The order of the low levels of LiH₄⁵⁺ (square pyramid, R = 1.5 bohr)

Two electrons move in the continuum around fixed nuclei: Li is the apex of a square pyramid with every edge R, and H(1), H(2), H(3) and H(4) go round its base, where R = 1.5. In atomic units Ĥ = h₁ + h₂ + 1/r₁₂, with h = −∇²/2 − 3/r_Li − 1/r_H(1) − 1/r_H(2) − 1/r_H(3) − 1/r_H(4). Energies omit the nuclear repulsion, 4·1/1.5 + 4·3/1.5 + 2·1/2.1213 ≈ 11.609. The point group is C4v, with Li at (0, 0, 0.61) and H(1) at (1.06, 0, −0.45) and the others placed by symmetry. Levels are numbered 1¹A₁, 2¹A₁, … in each sector. How much of their order can be proved?

Bounds are rounded outwards (lower ones down, upper ones up). Gaps come from the printed numbers.

The states of h below −1.15 are counted by the eigenvalues above 1 of its Birman–Schwinger kernel. Expanding that in 1925 Sturmians, with a bound on the rest, shows that eigenvalue number 30 is at most 0.954, so there are only 29: 9×a₁ + 7×e + 3×b₁ + 3×b₂. Gaussian orbitals |i⟩ approximate those, and 3×a₁ + b₁ + e + b₂ more allow for correlation. Bounds on their residuals prove h ≥ Σ eᵢ|i⟩⟨i| − 1.15(1 − P), where P projects on all 36. These are the main ones used below, with their radius about the centre of charge, their mean inverse distance from each kind of centre (which shows where they sit) and their e:

orbital | √⟨r²⟩ | ⟨1/r_Li⟩ | ⟨1/r_H(1)⟩ | e
1a₁ | 0.794 | 2.94 | 0.69 | −7.214
2a₁ | 1.19 | 1.02 | 0.89 | −4.433
1e | 1.34 | 0.83 | 0.81 | −3.879
3a₁ | 1.83 | 0.89 | 0.52 | −2.967
1b₁ | 1.7 | 0.60 | 0.77 | −2.681
2e | 1.8 | 0.74 | 0.61 | −2.538
4a₁ | 1.9 | 0.67 | 0.61 | −2.497
1b₂ | 2.0 | 0.57 | 0.58 | −2.351
5a₁ | 2.4 | 0.61 | 0.49 | −2.165
3e | 2.7 | 0.49 | 0.45 | −1.981

Without repulsion a configuration has its bare energy, the sum of its e. A state with an electron outside P is only known to lie above −7.214 − 1.15 = −8.364, a ceiling on every bound from these orbitals. Bazley's projection restores part of the repulsion: by Cauchy–Schwarz, 1/r₁₂ is at least the operator that is (Q r₁₂ Q)⁻¹ on a set Q of configurations and 0 elsewhere, so that replacement lowers every level. Here Q holds all 1296 products, and the true Ĥ in the same space gives upper bounds (46 s). Each gap is relative to the level's distance below the one-electron ion at −7.212.

level | leading configuration (uncertified) | its bare energy | lower | upper | gap
1¹A₁ | (1a₁)² 95% | −7.214 − 7.214 = −14.428 | −12.888 | −12.741 | 2.7%
1³A₁ | 1a₁ 2a₁ 99% | −7.214 − 4.433 = −11.647 | −10.928 | −10.912 | 0.43%
2¹A₁ | 1a₁ 2a₁ 93% | −7.214 − 4.433 = −11.647 | −10.750 | −10.677 | 2.1%
1³E | 1a₁ 1e 98% | −7.214 − 3.879 = −11.093 | −10.386 | −10.361 | 0.79%
1¹E | 1a₁ 1e 96% | −7.214 − 3.879 = −11.093 | −10.321 | −10.274 | 1.5%
2³A₁ | 1a₁ 3a₁ 96% | −7.214 − 2.967 = −10.181 | −9.519 | −9.500 | 0.83%
3¹A₁ | 1a₁ 3a₁ 91% | −7.214 − 2.967 = −10.181 | −9.445 | −9.398 | 2.2%
1³B₁ | 1a₁ 1b₁ 98% | −7.214 − 2.681 = −9.895 | −9.330 | −9.306 | 1.1%
1¹B₁ | 1a₁ 1b₁ 98% | −7.214 − 2.681 = −9.895 | −9.326 | −9.298 | 1.3%
3³A₁ | 1a₁ 4a₁ 93% | −7.214 − 2.497 = −9.711 | −9.170 | −9.151 | 0.98%
2³E | 1a₁ 2e 95% | −7.214 − 2.538 = −9.752 | −9.134 | −9.108 | 1.4%
4¹A₁ | 1a₁ 4a₁ 90% | −7.214 − 2.497 = −9.711 | −9.128 | −9.087 | 2.2%
2¹E | 1a₁ 2e 91% | −7.214 − 2.538 = −9.752 | −9.097 | −9.054 | 2.3%
1³B₂ | 1a₁ 1b₂ 97% | −7.214 − 2.351 = −9.565 | −9.037 | −9.021 | 0.88%
1¹B₂ | 1a₁ 1b₂ 97% | −7.214 − 2.351 = −9.565 | −9.033 | −9.016 | 0.94%
4³A₁ | 1a₁ 5a₁ 94% | −7.214 − 2.165 = −9.379 | −8.887 | −8.869 | 1.1%
5¹A₁ | 1a₁ 5a₁ 90% | −7.214 − 2.165 = −9.379 | −8.860 | −8.824 | 2.2%
3³E | 1a₁ 3e 95% | −7.214 − 1.981 = −9.195 | −8.776 | −8.745 | 2.0%
3¹E | 1a₁ 3e 90% | −7.214 − 1.981 = −9.195 | −8.764 | −8.720 | 2.9%

The same calculation puts every other level at −8.476 or above, so exactly 7·1 + 3·2 + 6·3 + 3·6 = 49 states lie lower, counting each level's spin and spatial degeneracy. The proved order is 1¹A₁ < 1³A₁ < 2¹A₁ < 1³E < 1¹E < 2³A₁ < 3¹A₁ < {1³B₁, 1¹B₁} < 3³A₁ < {2³E, 4¹A₁, 2¹E} < {1³B₂, 1¹B₂} < 4³A₁ < 5¹A₁ < {3³E, 3¹E}, with chains of overlapping enclosures in braces. Within braces, 2³E lies below 2¹E. Repulsion puts 3³A₁ below 2¹E, although 1a₁ 4a₁ starts 0.041 above 1a₁ 2e.

Separate Temple–Lehmann bounds with correlated Gaussians narrow 1¹A₁ to [−12.7537054, −12.7536718], 1³A₁ to [−10.913911, −10.913746] and 1³E to [−10.365010, −10.364479].

Where one configuration makes up at least half of both a triplet and a singlet of the same symmetry, the best of these enclosures test Hund's rule. The means are those of the pure configuration in each spin:

configuration | levels | ⟨r₁₂⟩ | ⟨1/r₁₂⟩ | singlet − triplet | lower level
1a₁ 2a₁ | 1³A₁, 2¹A₁ | 1.51, 1.38 | 0.756, 1.00 | [0.163746, 0.236911] | triplet
1a₁ 1e | 1³E, 1¹E | 1.52, 1.41 | 0.758, 0.887 | [0.043479, 0.091010] | triplet
1a₁ 3a₁ | 2³A₁, 3¹A₁ | 1.65, 1.59 | 0.715, 0.869 | [0.055, 0.121] | triplet
1a₁ 1b₁ | 1³B₁, 1¹B₁ | 1.87, 1.86 | 0.604, 0.618 | [−0.020, 0.032] | undecided
1a₁ 4a₁ | 3³A₁, 4¹A₁ | 2.09, 2.06 | 0.591, 0.671 | [0.023, 0.083] | triplet
1a₁ 2e | 2³E, 2¹E | 1.80, 1.76 | 0.672, 0.754 | [0.011, 0.080] | triplet
1a₁ 1b₂ | 1³B₂, 1¹B₂ | 2.02, 2.01 | 0.567, 0.580 | [−0.012, 0.021] | undecided
1a₁ 5a₁ | 4³A₁, 5¹A₁ | 2.30, 2.29 | 0.526, 0.582 | [0.009, 0.063] | triplet
1a₁ 3e | 3³E, 3¹E | 2.60, 2.59 | 0.467, 0.501 | [−0.019, 0.056] | undecided